Order of two Bloch levels at X in a rectangular lattice with plane group pg

A particle in the infinite continuum has H = −∇² + V, with

V = −0.4 C₁ − 0.3 C₂ + 0.3 C₃ − 0.2 C₄
C₁ = cos x
C₂ = sin x sin y
C₃ = sin x cos y
C₄ = sin 2x cos y

The coordinates are the phases bᵢ·r of the cell's reciprocal basis, so ∇² = ∂x² + 1.5∂y², with energies in units of ħ²b₁²/2m. Reciprocal vectors G = (h, j) have integer entries, and |G|² = h² + 1.5j².

At Bloch vector k = (1/2, 0), sector A is even under (x, y) → (−x, y + π). Sector B is odd under (−x, y + π). Bound their lowest levels, E_A and E_B, and Δ = E_B − E_A.

Bounds are rounded outwards (lower ones down, upper ones up). Percentages, and bounds on Δ for this V, come from the printed numbers.

Term by term V ≥ −(0.4×1 + 0.3×1 + 0.3×1 + 0.2×1) = −1.2, and subdividing the cell proves V ≥ v = −0.501.

Sector A has symmetrized waves of kinetic energy 0.25, 1.75, 1.75, …, of which ten are needed.

function | kinetic energy t | mean square
f₁ = cos(x/2) | 0.25 | 1/2
f₂ = sin(x/2) sin y | 1.75 | 1/4
f₃ = sin(x/2) cos y | 1.75 | 1/4
f₄ = cos(3x/2) | 2.25 | 1/2
f₅ = sin(3x/2) sin y | 3.75 | 1/4
f₆ = sin(3x/2) cos y | 3.75 | 1/4
f₇ = cos(5x/2) | 6.25 | 1/2
f₈ = sin(5x/2) sin y | 7.75 | 1/4
f₉ = sin(5x/2) cos y | 7.75 | 1/4
f₁₀ = sin(7x/2) cos y | 13.75 | 1/4

C₁f₁ = (1/2) f₁ + (1/2) f₄
C₂f₁ = (1/2) f₂ + (1/2) f₅
C₃f₁ = (1/2) f₃ + (1/2) f₆
C₄f₁ = (1/2) f₆ + (1/2) f₉
Vf₁ = −0.2 f₁ − 0.15 f₂ + 0.15 f₃ − 0.2 f₄ − 0.15 f₅ + 0.05 f₆ − 0.1 f₉
C₁f₄ = (1/2) f₁ + (1/2) f₇
C₂f₄ = −(1/2) f₂ + (1/2) f₈
C₃f₄ = −(1/2) f₃ + (1/2) f₉
C₄f₄ = (1/2) f₃ + (1/2) f₁₀
Vf₄ = −0.2 f₁ + 0.15 f₂ − 0.25 f₃ − 0.2 f₇ − 0.15 f₈ + 0.15 f₉ − 0.1 f₁₀

So f₁ has energy θ = 0.25 − 0.2 = 0.05, and squared couplings (after normalization) w₂ = 0.15²/2 = 0.01125, w₃ = 0.15²/2 = 0.01125, w₄ = 0.2² = 0.04, w₅ = 0.15²/2 = 0.01125, w₆ = 0.05²/2 = 0.00125 and w₉ = 0.1²/2 = 0.005. Orthogonal to f₁ and f₄, H ≥ t + v ≥ 1.75 − 0.501 = 1.249. So E = 0.0133 is a lower bound if the Schur complement of H − E on f₁ and f₄ is nonnegative. Each other function lowers that by at most the product of its couplings over t + v − E, which leaves 1/2 × [[a, b], [b, c]], with
a = 0.0367 − 0.0225/1.2357 − 0.0125/3.2357 − 0.005/7.2357 ≥ 0.01393
c = 2.2367 − 0.0425/1.2357 − 0.04/5.7357 − 0.0225/7.2357 − 0.005/13.2357 ≥ 2.19184
|b| = |−0.2 + 0.03/1.2357 + 0.0075/7.2357| ≤ 0.17469
As a > 0 and ac ≥ b², E_A ≥ 0.0133. From above, f₁ + u f₄ has energy (0.05 − 0.4 u + 2.25 u²)/(1 + u²), and u = 0.09 gives E_A ≤ 0.0320.

Sector B starts at t = 0.25, 1.75, 1.75, …, of which ten are needed.

function | t | mean square
g₁ = sin(x/2) | 0.25 | 1/2
g₂ = cos(x/2) cos y | 1.75 | 1/4
g₃ = cos(x/2) sin y | 1.75 | 1/4
g₄ = sin(3x/2) | 2.25 | 1/2
g₅ = cos(3x/2) cos y | 3.75 | 1/4
g₆ = cos(3x/2) sin y | 3.75 | 1/4
g₇ = sin(5x/2) | 6.25 | 1/2
g₈ = cos(5x/2) cos y | 7.75 | 1/4
g₉ = cos(5x/2) sin y | 7.75 | 1/4
g₁₀ = cos(7x/2) cos y | 13.75 | 1/4

C₁g₁ = −(1/2) g₁ + (1/2) g₄
C₂g₁ = (1/2) g₃ − (1/2) g₆
C₃g₁ = (1/2) g₂ − (1/2) g₅
C₄g₁ = (1/2) g₅ − (1/2) g₈
Vg₁ = 0.2 g₁ + 0.15 g₂ − 0.15 g₃ − 0.2 g₄ − 0.25 g₅ + 0.15 g₆ + 0.1 g₈
C₁g₄ = (1/2) g₁ + (1/2) g₇
C₂g₄ = (1/2) g₃ − (1/2) g₉
C₃g₄ = (1/2) g₂ − (1/2) g₈
C₄g₄ = (1/2) g₂ − (1/2) g₁₀
Vg₄ = −0.2 g₁ + 0.05 g₂ − 0.15 g₃ − 0.2 g₇ − 0.15 g₈ + 0.15 g₉ + 0.1 g₁₀

Here θ = 0.25 + 0.2 = 0.45, and w₂ = 0.15²/2 = 0.01125, w₃ = 0.15²/2 = 0.01125, w₄ = 0.2² = 0.04, w₅ = 0.25²/2 = 0.03125, w₆ = 0.15²/2 = 0.01125 and w₈ = 0.1²/2 = 0.005. Keeping g₁ and g₄, with E = 0.383 below 1.75 − 0.501:
a = 0.067 − 0.0225/0.866 − 0.0425/2.866 − 0.005/6.866 ≥ 0.02546
c = 1.867 − 0.0125/0.866 − 0.04/5.366 − 0.0225/6.866 − 0.005/12.866 ≥ 1.84144
|b| = |−0.2 − 0.015/0.866 + 0.0075/6.866| ≤ 0.21623
As a > 0 and ac ≥ b², E_B ≥ 0.383. From above, g₁ + u g₄ has energy (0.45 − 0.4 u + 2.25 u²)/(1 + u²), and u = 0.11 gives E_B ≤ 0.4281.

So far 0.351 ≤ Δ ≤ 0.4148, which already puts A lower. Now let P project on a sector's n functions of least kinetic energy, listed above or not. Ritz's upper bound ignores the rest. Schur's lower bound keeps the couplings to them, but lowers V to −0.501 among them. Aronszajn's lowers W = V + 0.501 ≥ 0 to WP(PWP)⁻¹PW, and also bounds the second level, which Temple's inequality needs.

sector | n | Ritz (upper) | Schur | Aronszajn | Temple | (upper − best lower)/splitting | time
A | 1 | 0.050 | 0.004 | 0.010 | −0.017 | 11% | 4 ms
A | 3 | 0.039 | 0.013 | 0.015 | 0.005 | 6.4% | 3 ms
A | 9 | 0.01872 | 0.01818 | 0.01819 | 0.01657 | 0.14% | 4 ms
A | 20 | 0.01821748 | 0.01821712 | 0.01821712 | 0.01821400 | 9.5×10⁻⁵% | 4 ms
B | 1 | 0.450 | 0.379 | 0.385 | 0.312 | 17% | 3 ms
B | 3 | 0.430 | 0.385 | 0.388 | 0.354 | 11% | 3 ms
B | 9 | 0.39611 | 0.39568 | 0.39569 | 0.39348 | 0.11% | 3 ms
B | 20 | 0.39571195 | 0.39571130 | 0.39571130 | 0.39570213 | 0.00017% | 4 ms

Hence 0.37749382 ≤ Δ ≤ 0.37749483, and A is lower. Among all the levels at this k (uncertified), E_A is band 1 and E_B is band 2.

First-order perturbation theory gives Δ = 0.4. Second order gives 0.05 − 0.0225/1.5 − 0.04/2 − 0.0125/3.5 − 0.005/7.5 ≈ 0.0108 for A, which is provably too low, by about 2.0% of |Δ|. For B it gives 0.45 − 0.0225/1.5 − 0.04/2 − 0.0425/3.5 − 0.005/7.5 ≈ 0.4022, which is provably too high, by about 1.7% of |Δ|.

By Hellmann–Feynman, ⟨C⟩ is a level's slope in that term's amplitude. The means in the converged states are uncertified, and the last column is proved.

term | mean in f₁ | in state A | in g₁ | in state B | Δ without the term
C₁ | 1/2 | 0.58 | −1/2 | −0.37 | [−0.00829, −0.00828]
C₂ | 0 | 0.06 | 0 | 0.09 | [0.383, 0.384]
C₃ | 0 | −0.04 | 0 | −0.10 | [0.390, 0.391]
C₄ | 0 | −0.01 | 0 | 0.03 | [0.384, 0.385]

Removing C₁ reverses the order.